Ground-state bootstrap of coupled anharmonic modes

On the whole of ℝ², with ħ = 1, H = ½(p_x² + p_y²) + V and
  V = −2x² + 0.5x⁴ + 2y² + 0.25y⁴ + xy + y³.
Bound the ground energy E₀ on both sides.

Bounds, including derived ones, are rounded outwards (lower ones down, upper ones up). Widths, growth factors and percentages come from the printed numbers, and keep two significant digits.

The partial derivatives of V are
  V_x = 2x³ − 4x + y
  V_y = y³ + 3y² + x + 4y
Stationarity, ⟨[H, O]⟩ = 0, gives
  O = xp_x: ⟨p_x²⟩ = 2⟨x⁴⟩ − 4⟨x²⟩ + ⟨xy⟩
  O = yp_y: ⟨p_y²⟩ = ⟨y⁴⟩ + 3⟨y³⟩ + ⟨xy⟩ + 4⟨y²⟩
  O = p_x: 2⟨x³⟩ − 4⟨x⟩ + ⟨y⟩ = 0
  O = p_y: ⟨y³⟩ + 3⟨y²⟩ + ⟨x⟩ + 4⟨y⟩ = 0
So E₀ = ⟨ε⟩, with ε = 1.5x⁴ + 0.75y⁴ + 2.5y³ − 4x² + 2xy + 4y².

Every state has ⟨O†O⟩ ≥ 0, and the ground state also has ⟨O†[H, O]⟩ ≥ 0, as O cannot lower its energy. For O = ∂_x + W, with a polynomial W, these are ⟨P⟩ ≥ 0 and ⟨N⟩ ≥ 0, where
  P = xV_x + W² − W_x, N = ½V_xx − 2WV_x + 0.5|∇W|², and likewise in the other variables.

From below:
  O = ∂_x − 0.3 + 0.3x + 0.3y + 0.3x² − 0.1xy − 0.3y²: P₁ = 2.09x⁴ − 0.06x³y − 0.17x²y² + 0.06xy³ + 0.09y⁴ + 0.18x³ + 0.12x²y − 0.24xy² − 0.18y³ − 4.09x² + 1.24xy + 0.27y² − 0.78x − 0.08y − 0.21
  O = ∂_y + 0.4 + 0.5x + 1.9y − 0.1xy + 0.5y²: P₂ = 0.01x²y² − 0.1xy³ + 1.25y⁴ − 0.1x²y + 0.12xy² + 4.9y³ + 0.25x² + 2.82xy + 8.01y² + 0.5x + 0.52y − 1.74
  ε − 0.5P₁ − 0.5P₂ = 0.455x⁴ + 0.03x³y + 0.08x²y² + 0.02xy³ + 0.08y⁴ − 0.09x³ − 0.01x²y + 0.06xy² + 0.14y³ − 2.08x² − 0.03xy − 0.14y² + 0.14x − 0.22y + 0.975
This equals −1.6 + vᵀGv, where the positive pivots of G's Gaussian elimination show that it is a sum of squares:
  v = (y², xy, x², y, x, 1), G = [0.08, 0.01, 0.0252, 0.07, 0.019, −0.131; 0.01, 0.0296, 0.015, 0.011, −0.0121, −0.0381; 0.0252, 0.015, 0.455, 0.0071, −0.045, −1.05; 0.07, 0.011, 0.0071, 0.122, 0.0231, −0.11; 0.019, −0.0121, −0.045, 0.0231, 0.02, 0.07; −0.131, −0.0381, −1.05, −0.11, 0.07, 2.575], pivots ≈ 0.080, 0.028, 0.44, 0.060, 0.0029, 0.044
Hence E₀ ≥ −1.6.

From above:
  O = ∂_x + 1.2x + 0.1y: N₃ = −4.8x⁴ − 0.4x³y + 12.6x² − 1.6xy − 0.2y² − 1.275
  O = ∂_y + 0.1x + 2.3y: N₄ = −0.2xy³ − 4.6y⁴ − 0.6xy² − 13.8y³ − 0.2x² − 5.4xy − 16.9y² + 3y + 4.65
  −ε − 0.325N₃ − 0.245N₄ + 0.028V_x + 0.091V_y = 0.06x⁴ + 0.13x³y + 0.049xy³ + 0.377y⁴ + 0.056x³ + 0.147xy² + 0.972y³ − 0.046x² − 0.157xy + 0.4785y² − 0.021x − 0.343y − 0.724875
This equals −0.84 + vᵀGv:
  v = (y², xy, x², y, x, 1), G = [0.377, 0.0245, −0.054, 0.486, −0.023, −0.1; 0.0245, 0.108, 0.065, 0.0965, 0.029, −0.069; −0.054, 0.065, 0.06, −0.029, 0.028, −0.033; 0.486, 0.0965, −0.029, 0.6785, −0.0095, −0.1715; −0.023, 0.029, 0.028, −0.0095, 0.02, −0.0105; −0.1, −0.069, −0.033, −0.1715, −0.0105, 0.115125], pivots ≈ 0.38, 0.11, 0.0082, 0.012, 0.0063, 0.036
Hence E₀ ≤ 0.84.

Give weight 1 to x and y and weight 2 to each momentum. Both conditions, for all O up to a total weight, and stationarity, for products of two such O, form a semidefinite program in the moments. Its least and greatest ⟨H⟩ bound E₀, and its duals are checked exactly. The width between the bounds is relative to the zero-point energy, E₀ − min V ≈ 2.06.

constraints | free moments | lower | upper | width | seconds
⟨V⟩ with position moments only | 14 | −2.3346 | none | — | 0.01
weight 2, without ⟨O†[H, O]⟩ ≥ 0 | 11 | −1.31 | none | — | 0.03
weight 2 (8 operators) | 17 | −1.31 | 0.61 | 0.93 | 0.03
weight 3 (16 operators) | 35 | −0.38 | 0.45 | 0.40 | 0.1
weight 4 (30 operators) | 52 | −0.2738 | 0.21 | 0.23 | 0.5
weight 5 (50 operators) | 85 | −0.271664 | −0.2680 | 0.0018 | 3
weight 6 (80 operators) | 115 | −0.27160932 | −0.2716063 | 1.5×10⁻⁶ | 16
weight 7 (120 operators) | 167 | −0.27160887 | −0.27160885 | 9.7×10⁻⁹ | 70

Trial states give E₀ ≤ −0.246 (Hartree product) and E₀ ≤ −0.27160886 (44 oscillator states a variable). The bootstrap's upper bound passes the first at weight 5.

With constraints left out at weight 5, each bound's distance from the opposite end of the best interval, [−0.27160887, −0.27160886], grows by the factor in brackets:

restriction | lower | upper
momenta appear in no product | −0.370 (×1800) | 0.55 (×230)
no product of two momenta | −0.2728 (×22) | 0.20 (×130)
⟨O†[H, O]⟩ ≥ 0 only to weight 4, stationarity kept | −0.2738 (×40) | 0.21 (×130)
⟨O†O⟩ only to weight 4 | −0.27183 (×4.0) | −0.176 (×26)
no O of weight 5 acts on y | −0.27177 (×2.9) | −0.12 (×42)

The same constraints bound other means. The further columns are uncertified.

mean of | certified at weight 5 | a loose optimum at weight 2, without ⟨O†[H, O]⟩ ≥ 0 | Hartree product state
x | [1.206, 1.227] | 0.039 | 1.27
y | [−0.6351, −0.6285] | −0.35 | −0.65
x² | [1.8127, 1.8178] | 2.20 | 1.85
y² | [0.7506, 0.7555] | 0.66 | 0.75
xy | [−0.8458, −0.8388] | −0.72 | −0.83
x⁴ | [4.632, 4.650] | 4.86 | 4.74
p_x² | [1.1739, 1.1831] | 0.20 | 1.24

The covariance of x and y is in [−0.088, −0.059], so they are anticorrelated. A Gaussian with variances 0.18 and 0.33, centred at (1.3, −0.67), gives E₀ ≤ −0.2005, above the best upper bound by 3.5% of the zero-point energy. The harmonic approximation min V + ½Σω, with min V ≈ −2.3345 and ω ≈ 1.201, 3.045, gives −0.2115, which is provably too high.